Adding strictly correlated dipoles to 9 sites of a kagome lattice

A finite lattice model has any number of dipoles, at most one per site. Along two unit vectors at 60°, the sites are A (2,0), B (4,0), C (0,1), D (1,1), E (2,1), F (3,1), G (0,2), H (2,2), J (2,3):

     A   B
  C D E F
   G   H
        J

The dipolar pair energy 400/r³ is rounded to w = 400, 77, 50, 22, 15, 10, 9 at squared distances r² = 1, 3, 4, 7, 9, 12, 13. For 0 ≤ x ≤ 0.9 the mean occupations are ρ = A 0.6, B x, C 0.1 + x, D 0.7, E 0.9, F 0.6, G 0.5, H 0.7, J x. A plan is a mixture of configurations (lists of occupied sites) with these means, and V(x) is the least mean repulsion of any plan.

The pair energies are
   B  C   D   E   F   G   H   J
A 50 77 400 400  77  50  50  15
B     9  22  77 400  10  50  22
C       400  50  15 400  22  10
D           400  50 400  77  22
E               400  77 400  50
F                    22 400  77
G                        50  22
H                           400

Lower bounds. For a potential u on the sites, let c be the least of repulsion minus summed u over the 512 configurations. Averaging over a plan gives V(x) ≥ c + Σ u_i ρ_i(x), a line of slope u_B + u_C + u_J. Each u below is optimal at the stated x, and a configuration that attains c is in brackets.
1. At x = 0, u = (899, 187, 487, 1222, 1572, 899, 522, 900, 160) has c = 1214 − 4080 = −2866 (ABEGH) and Σuρ = 4288.7 + 834x, so V ≥ 1422.7 + 834x.
2. At x = 0.9, u = (1003, 573, 910, 1643, 1704, 1346, 931, 1342, 574) has c = 3003 − 7749 = −4746 (ABCDEHJ) and Σuρ = 5589 + 2057x, so V ≥ 843 + 2057x.
3. Lines 1 and 2 cross at x ≈ 0.47, where u = (952, 530, 558, 1281, 1626, 1237, 594, 1244, 504) has c = 1772 − 5504 = −3732 (ABCEGH) and Σuρ = 4897.1 + 1592x, so V ≥ 1165.1 + 1592x.
4. Lines 1 and 3 cross at x ≈ 0.34, where u = (958, 197, 541, 1281, 1626, 904, 571, 1227, 487) has c = 1214 − 4579 = −3365 (ABEGH) and Σuρ = 4675.8 + 1225x, so V ≥ 1310.8 + 1225x.
5. Lines 2 and 3 cross at x ≈ 0.69, where u = (992, 553, 590, 1321, 1666, 1271, 609, 1278, 519) has c = 3003 − 6919 = −3916 (ABCDEHJ) and Σuρ = 5040 + 1662x, so V ≥ 1124 + 1662x.
6. Lines 1 and 4 cross at x ≈ 0.29, where u = (942, 192, 525, 1276, 1626, 904, 571, 926, 186) has c = 1214 − 4257 = −3043 (ABEGH) and Σuρ = 4450.4 + 903x, so V ≥ 1407.4 + 903x.
7. Lines 3 and 4 cross at x ≈ 0.40, where u = (958, 208, 541, 1281, 1626, 915, 571, 1238, 498) has c = 1682 − 5069 = −3387 (ABCEHJ) and Σuρ = 4690.1 + 1247x, so V ≥ 1303.1 + 1247x.
8. Lines 3 and 5 cross at x ≈ 0.59, where u = (955, 538, 564, 1284, 1640, 1256, 605, 1263, 515) has c = 1772 − 5565 = −3793 (ABCEGH) and Σuρ = 4944.4 + 1617x, so V ≥ 1151.4 + 1617x.
9. Lines 2 and 5 cross at x ≈ 0.71, where u = (992, 555, 910, 1643, 1670, 1312, 931, 1319, 558) has c = 3003 − 7647 = −4644 (ABCDEHJ) and Σuρ = 5515.3 + 2023x, so V ≥ 871.3 + 2023x.
10. Lines 1 and 6 cross at x ≈ 0.22, where u = (927, 187, 515, 1261, 1611, 899, 561, 911, 171) has c = 1214 − 4197 = −2983 (ABEGH) and Σuρ = 4397.9 + 873x, so V ≥ 1414.9 + 873x.
11. Lines 3 and 8 cross at x ≈ 0.55, where u = (949, 532, 558, 1278, 1628, 1244, 599, 1251, 509) has c = 1772 − 5517 = −3745 (ABCEGH) and Σuρ = 4906.6 + 1599x, so V ≥ 1161.6 + 1599x.
12. Lines 5 and 8 cross at x ≈ 0.61, where u = (988, 549, 586, 1317, 1662, 1267, 605, 1274, 515) has c = 2484 − 6376 = −3892 (ABCDEH) and Σuρ = 5023.6 + 1650x, so V ≥ 1131.6 + 1650x.
13. Lines 2 and 9 cross at x ≈ 0.83, where u = (992, 562, 910, 1643, 1682, 1324, 931, 1331, 563) has c = 3003 − 7683 = −4680 (ABCDEHJ) and Σuρ = 5541.7 + 2035x, so V ≥ 861.7 + 2035x.

Upper bounds. At both ends, and wherever the highest line changes, a plan attains it:
x = 0: 0.3 DEFG + 0.2 ADEH + 0.2 AEGH + 0.1 ACEFH + 0.1 ADFH + 0.1 DEFH costs 0.3·1349 + 0.2·1727 + 0.2·1027 + 0.1·1891 + 0.1·1054 + 0.1·1727 = 1422.7.
Lines 1 and 10, x = 7.8/39 = 0.2: 0.2 ABEGH + 0.2 ADEH + 0.2 CDEFJ + 0.1 ADFGH + 0.1 AEFGH + 0.1 CDEFH + 0.1 DEFG costs 0.2·1214 + 0.2·1727 + 0.2·1474 + 0.1·1576 + 0.1·1926 + 0.1·2214 + 0.1·1349 = 1589.5.
Lines 10 and 6, x = 7.5/30 = 0.25: 0.25 ABEGH + 0.2 CDEFJ + 0.15 ADEH + 0.15 CDEFH + 0.1 ADFGH + 0.05 ADEFG + 0.05 AEFGH + 0.05 DEFGJ costs 0.25·1214 + 0.2·1474 + 0.15·1727 + 0.15·2214 + 0.1·1576 + 0.05·2276 + 0.05·1926 + 0.05·1520 = 1633.15.
Lines 6 and 4, x = 96.6/322 = 0.3: 0.3 ABEGH + 0.2 CDEFH + 0.2 CDEFJ + 0.1 ADEFGJ + 0.1 ADEH + 0.1 ADFGH costs 0.3·1214 + 0.2·2214 + 0.2·1474 + 0.1·2462 + 0.1·1727 + 0.1·1576 = 1678.3.
Lines 4 and 7, x = 7.7/22 = 0.35: 0.25 ABEGH + 0.15 ADEFGJ + 0.15 CDEFH + 0.15 CDEFJ + 0.1 ADFGH + 0.1 BCDEH + 0.05 ACEFH + 0.05 ADEHJ costs 0.25·1214 + 0.15·2462 + 0.15·2214 + 0.15·1474 + 0.1·1576 + 0.1·1507 + 0.05·1891 + 0.05·2214 = 1739.55.
Lines 7 and 3, x = 138/345 = 0.4: 0.2 ABEGH + 0.2 ADEFGJ + 0.2 CDEFH + 0.1 ABCEHJ + 0.1 ADFGH + 0.1 BCDEH + 0.1 CDEFJ costs 0.2·1214 + 0.2·2462 + 0.2·2214 + 0.1·1682 + 0.1·1576 + 0.1·1507 + 0.1·1474 = 1801.9.
Lines 3 and 11, x = 3.5/7 = 0.5: 0.2 ADEFGJ + 0.2 CDEFH + 0.1 ABCEGH + 0.1 ABCEHJ + 0.1 ABEGH + 0.1 ADFGH + 0.1 BCDEFJ + 0.1 BCDEHJ costs 0.2·2462 + 0.2·2214 + 0.1·1772 + 0.1·1682 + 0.1·1214 + 0.1·1576 + 0.1·2004 + 0.1·2011 = 1961.1.
Lines 11 and 8, x = 10.2/18 = 17/30: 0.2 ADEFGJ + 1/6 BCDEHJ + 1/6 CDEFH + 2/15 ABCEGH + 0.1 ABCEHJ + 0.1 ABDFGH + 1/15 BCDEFJ + 1/30 ACEFGJ + 1/30 AEFGH costs 0.2·2462 + (1/6)·2011 + (1/6)·2214 + (2/15)·1772 + 0.1·1682 + 0.1·2108 + (1/15)·2004 + (1/30)·1742 + (1/30)·1926 = 2067.7.
Lines 8 and 12, x = 19.8/33 = 0.6: 0.2 ADEFGJ + 0.2 BCDEHJ + 0.1 ABCEGH + 0.1 ABCEHJ + 0.1 ABDFGH + 0.1 ACEFGH + 0.1 BCDEFJ + 0.1 CDEFH costs 0.2·2462 + 0.2·2011 + 0.1·1772 + 0.1·1682 + 0.1·2108 + 0.1·2490 + 0.1·2004 + 0.1·2214 = 2121.6.
Lines 12 and 5, x = 7.6/12 = 19/30: 4/15 BCDEHJ + 0.2 ACEFGH + 1/6 ADEFGJ + 2/15 BCDEFJ + 0.1 ABDFGH + 1/15 ABCEHJ + 1/30 ABCDEH + 1/30 ABCEGH costs (4/15)·2011 + 0.2·2490 + (1/6)·2462 + (2/15)·2004 + 0.1·2108 + (1/15)·1682 + (1/30)·2484 + (1/30)·1772 = 2176.6.
Lines 5 and 9, x = 252.7/361 = 0.7: 0.2 ACEFGH + 0.2 BCDEFJ + 0.2 BCDEHJ + 0.1 ABCDEHJ + 0.1 ABCEGHJ + 0.1 ABDFGH + 0.1 ADEFGJ costs 0.2·2490 + 0.2·2004 + 0.2·2011 + 0.1·3003 + 0.1·2291 + 0.1·2108 + 0.1·2462 = 2287.4.
Lines 9 and 13, x = 9.6/12 = 0.8: 0.2 ABCDEHJ + 0.2 ACEFGH + 0.2 BCDEFJ + 0.1 ABCEGHJ + 0.1 ABDFGHJ + 0.1 BCDEFGJ + 0.1 BCDEHJ costs 0.2·3003 + 0.2·2490 + 0.2·2004 + 0.1·2291 + 0.1·2666 + 0.1·2935 + 0.1·2011 = 2489.7.
Lines 13 and 2, x = 18.7/22 = 0.85: 0.2 ABCDEHJ + 0.2 ABCEGHJ + 0.15 BCDEFGJ + 0.15 BCDEFJ + 0.1 ACEFGH + 0.05 ABCDFHJ + 0.05 ABDFGHJ + 0.05 BCDEFH + 0.05 CDEFHJ costs 0.2·3003 + 0.2·2291 + 0.15·2935 + 0.15·2004 + 0.1·2490 + 0.05·2645 + 0.05·2666 + 0.05·2772 + 0.05·2773 = 2591.45.
x = 0.9: 0.2 ABCDEHJ + 0.2 ABCEGHJ + 0.2 BCDEFGJ + 0.1 ABCDFHJ + 0.1 ACEFGHJ + 0.1 BCDEFH + 0.1 BCDEFJ costs 0.2·3003 + 0.2·2291 + 0.2·2935 + 0.1·2645 + 0.1·3064 + 0.1·2772 + 0.1·2004 = 2694.3.
Mixing neighbouring plans attains it in between, so V is exact throughout. Its greatest sag below its end-to-end chord is 185.96, and relative to that the largest gap was 55% with 2 lines, 11% with 3, 4.0% with 4, 2.4% with 5, 2.2% with 6 to 8, 0.46% with 9 and 0.21% with 10 to 12.

At a kink two potentials are optimal, so their difference stops a combination of counts n from fluctuating:
x | slope | in every optimal plan
0.2 | 834 → 873 | 39n(DEG) + 28n(AC) + 11n(HJ) = 117, and also n(ACDEG) = 3
0.25 | 873 → 903 | 3n(ADEHJ) + 2n(CG) + n(BF) = 12, and also n(ABDEFHJ) = 4
0.3 | 903 → 1225 | 301n(HJ) + 16n(AC) + 5n(BD) = 322, and also n(AC) = 1
0.35 | 1225 → 1247 | n(BFHJ) = 2
0.4 | 1247 → 1592 | 322n(BF) + 23n(G) + 17n(C) + 6n(HJ) − 6n(A) = 345, and also n(BF) = 1
0.5 | 1592 → 1599 | 7n(FH) + 5n(GJ) + 2n(BE) − 3n(AD) = 13, and also n(ABDEFH) = 4
17/30 | 1599 → 1617 | 2n(EFH) + n(ABCDGJ) = 8
0.6 | 1617 → 1650 | 3n(AD) + 2n(CE) + n(BFH) = 9, and also n(ACD) = 2
19/30 | 1650 → 1662 | n(ABCDEFGHJ) = 6
0.7 | 1662 → 2023 | 322n(DG) + 320n(C) + 41n(FH) + 39n(J) + 4n(E) + 2n(B) = 728, and also n(CDG) = 2
0.8 | 2023 → 2035 | 12n(EFH) + 7n(B) + 5n(J) = 36, and also n(BEFH) = 3
0.85 | 2035 → 2057 | 2n(EF) + n(ABHJ) = 6
For any bias b between 1662 and 2023, V(x) − bx is least at x = 0.7. Of the slope's overall rise of 1223, the kink where the total number is sharp carries 12 at x = 19/30 (six dipoles).